Ground-state bootstrap of a chain of quartic oscillators

On the whole of ℝ³, with ħ = 1, H = ½(p_x² + p_y² + p_z²) + V and
  V = 0.1(x⁴ + y⁴ + z⁴) + 3(y − z)² + 0.5xy.
Bound the ground energy E₀ on both sides.

Bounds, including derived ones, are rounded outwards (lower ones down, upper ones up). Widths, growth factors and percentages come from the printed numbers, and keep two significant digits.

Expanded, V = 0.1x⁴ + 0.1y⁴ + 0.1z⁴ + 0.5xy + 3y² − 6yz + 3z². The ground state is invariant under (x, y, z) → (−x, −y, −z). The partial derivatives of V are
  V_x = 0.4x³ + 0.5y
  V_y = 0.4y³ + 0.5x + 6y − 6z
  V_z = 0.4z³ − 6y + 6z
Stationarity, ⟨[H, O]⟩ = 0, gives
  O = xp_x: ⟨p_x²⟩ = 0.4⟨x⁴⟩ + 0.5⟨xy⟩
  O = yp_y: ⟨p_y²⟩ = 0.4⟨y⁴⟩ + 0.5⟨xy⟩ + 6⟨y²⟩ − 6⟨yz⟩
  O = zp_z: ⟨p_z²⟩ = 0.4⟨z⁴⟩ − 6⟨yz⟩ + 6⟨z²⟩
  O = xp_y − yp_x: −0.4⟨x³y⟩ + 0.4⟨xy³⟩ + 0.5⟨x²⟩ + 6⟨xy⟩ − 6⟨xz⟩ − 0.5⟨y²⟩ = 0
  O = xp_z − zp_x: −0.4⟨x³z⟩ + 0.4⟨xz³⟩ − 6⟨xy⟩ + 6⟨xz⟩ − 0.5⟨yz⟩ = 0
So E₀ = ⟨ε⟩, with ε = 0.3x⁴ + 0.3y⁴ + 0.3z⁴ + xy + 6y² − 12yz + 6z².

Every state has ⟨O†O⟩ ≥ 0, and the ground state also has ⟨O†[H, O]⟩ ≥ 0, as O cannot lower its energy. For O = ∂_x + W, with a polynomial W, these are ⟨P⟩ ≥ 0 and ⟨N⟩ ≥ 0, where
  P = xV_x + W² − W_x, N = ½V_xx − 2WV_x + 0.5|∇W|², and likewise in the other variables.

From below:
  O = ∂_x + 0.62x + 0.29y + 0.17z: P₁ = 0.4x⁴ + 0.3844x² + 0.8596xy + 0.2108xz + 0.0841y² + 0.0986yz + 0.0289z² − 0.62
  O = ∂_y + 0.29x + 2y − 1.5z: P₂ = 0.4y⁴ + 0.0841x² + 1.66xy − 0.87xz + 10y² − 12yz + 2.25z² − 2
  O = ∂_z + 0.17x − 1.5y + 2z: P₃ = 0.4z⁴ + 0.0289x² − 0.51xy + 0.68xz + 2.25y² − 12yz + 10z² − 2
  ε − 0.5P₁ − 0.5P₂ − 0.5P₃ = 0.1x⁴ + 0.1y⁴ + 0.1z⁴ − 0.2487x² − 0.0048xy − 0.0104xz − 0.16705y² − 0.0493yz − 0.13945z² + 2.31
This equals 1.97 + vᵀGv, where the positive pivots of G's Gaussian elimination show that it is a sum of squares:
  v = (z², yz, y², xz, xy, x², 1), G = [0.1, 0, −0.01, 0, 0.001, −0.007, −0.069725; 0, 0.02, 0, −0.001, −0.0023, 0.009, −0.02465; −0.01, 0, 0.1, 0.0023, 0, −0.006, −0.083525; 0, −0.001, 0.0023, 0.014, −0.009, 0, −0.0052; 0.001, −0.0023, 0, −0.009, 0.012, 0, −0.0024; −0.007, 0.009, −0.006, 0, 0, 0.1, −0.12435; −0.069725, −0.02465, −0.083525, −0.0052, −0.0024, −0.12435, 0.34], pivots ≈ 0.10, 0.020, 0.099, 0.014, 0.0057, 0.095, 0.0099
Hence E₀ ≥ 1.97.

From above:
  O = ∂_x + 1.3x + 0.1y + 0.1z: N₄ = −1.04x⁴ − 0.08x³y − 0.08x³z + 0.6x² − 1.3xy − 0.1y² − 0.1yz + 0.855
  O = ∂_y + 0.1x + 2.7y − 0.3z: N₅ = −0.08xy³ − 2.16y⁴ + 0.24y³z − 0.1x² − 3.9xy + 1.5xz − 31.8y² + 36yz − 3.6z² + 6.695
  O = ∂_z + 0.1x − 0.3y + 2.7z: N₆ = −0.08xz³ + 0.24yz³ − 2.16z⁴ + 1.2xy − 1.2xz − 3.6y² + 36yz − 31.8z² + 6.695
  −ε − 0.37N₄ − 0.17N₅ − 0.17N₆ = 0.0848x⁴ + 0.0296x³y + 0.0296x³z + 0.0136xy³ + 0.0136xz³ + 0.0672y⁴ − 0.0408y³z − 0.0408yz³ + 0.0672z⁴ − 0.205x² − 0.06xy − 0.051xz + 0.055y² − 0.203yz + 0.018z² − 2.59265
This equals −2.86 + vᵀGv:
  v = (z², yz, y², xz, xy, x², 1), G = [0.0672, −0.0204, −0.037, 0.0068, −0.011, −0.022, 0.009; −0.0204, 0.074, −0.0204, 0.011, 0.013, 0.037, −0.1015; −0.037, −0.0204, 0.0672, −0.013, 0.0068, −0.024, 0.0275; 0.0068, 0.011, −0.013, 0.044, −0.037, 0.0148, −0.0255; −0.011, 0.013, 0.0068, −0.037, 0.048, 0.0148, −0.03; −0.022, 0.037, −0.024, 0.0148, 0.0148, 0.0848, −0.1025; 0.009, −0.1015, 0.0275, −0.0255, −0.03, −0.1025, 0.26735], pivots ≈ 0.067, 0.068, 0.032, 0.040, 0.0097, 0.011, 0.020
Hence E₀ ≤ 2.86.

Give weight 1 to x, y and z and weight 2 to each momentum. Both conditions, for all O up to a total weight, and stationarity, for products of two such O, form a semidefinite program in the moments. Its least and greatest ⟨H⟩ bound E₀, and its duals are checked exactly. The width between the bounds is relative to the zero-point energy, E₀ − min V ≈ 2.51.

constraints | free moments | lower | upper | width | seconds
⟨V⟩ with position moments only | 21 | −0.2262 | none | — | 0.02
weight 2, without ⟨O†[H, O]⟩ ≥ 0 | 18 | 2.01 | none | — | 0.03
weight 2 (13 operators) | 18 | 2.01 | 2.59 | 0.23 | 0.05
weight 3 (32 operators) | 52 | 2.2763 | 2.313 | 0.015 | 0.3
weight 4 (71 operators) | 109 | 2.279346 | 2.27998 | 2.5×10⁻⁴ | 3
weight 5 (140 operators) | 225 | 2.27936704 | 2.2793688 | 7.0×10⁻⁷ | 49

Trial states give E₀ ≤ 2.79 (Hartree product) and E₀ ≤ 2.27936711 (24 oscillator states a variable). The bootstrap's upper bound passes the first at weight 2.

With constraints left out at weight 4, each bound's distance from the opposite end of the best interval, [2.27936704, 2.27936711], grows by the factor in brackets:

restriction | lower | upper
momenta appear in no product | 2.2734 (×280) | 2.49 (×340)
no product of two momenta | 2.27920 (×7.9) | 2.28028 (×1.5)
⟨O†[H, O]⟩ ≥ 0 only to weight 3, stationarity kept | 2.2763 (×150) | 2.313 (×55)
⟨O†O⟩ only to weight 3 | 2.2776 (×84) | 2.293 (×22)
no O of weight 4 acts on x | 2.2775 (×88) | 2.300 (×34)

The same constraints bound other means. The further columns are uncertified.

mean of | certified at weight 4 | a loose optimum at weight 2, without ⟨O†[H, O]⟩ ≥ 0 | Hartree product state
x² | [0.6969, 0.7001] | 1.231 | 0.62
y² | [0.4919, 0.4938] | 0.87 | 0.20
z² | [0.4789, 0.4805] | 0.83 | 0.20
xy | [−0.1905, −0.1880] | −0.59 | 0 within 10⁻⁴
yz | [0.3439, 0.3457] | 0.71 | 0 within 10⁻⁴
xz | [−0.1674, −0.1650] | −0.55 | 0 within 10⁻⁴
x⁴ | [1.2768, 1.2813] | 1.516 | 1.03
p_x² | [0.41669, 0.41733] | 0.31 | 0.41

The loose optimum has ⟨x⁴⟩/⟨x²⟩² = 1.00, as if |x| took a single value, while the true ratio is in [2.604, 2.639]. The variance of x is at least 0.696, so the dipole sum rule makes its polarizability at least 4 × 0.696² ≥ 1.937. A Gaussian with variances 0.59, 0.2 and 0.2 gives E₀ ≤ 2.791, above the best upper bound by 20% of the zero-point energy.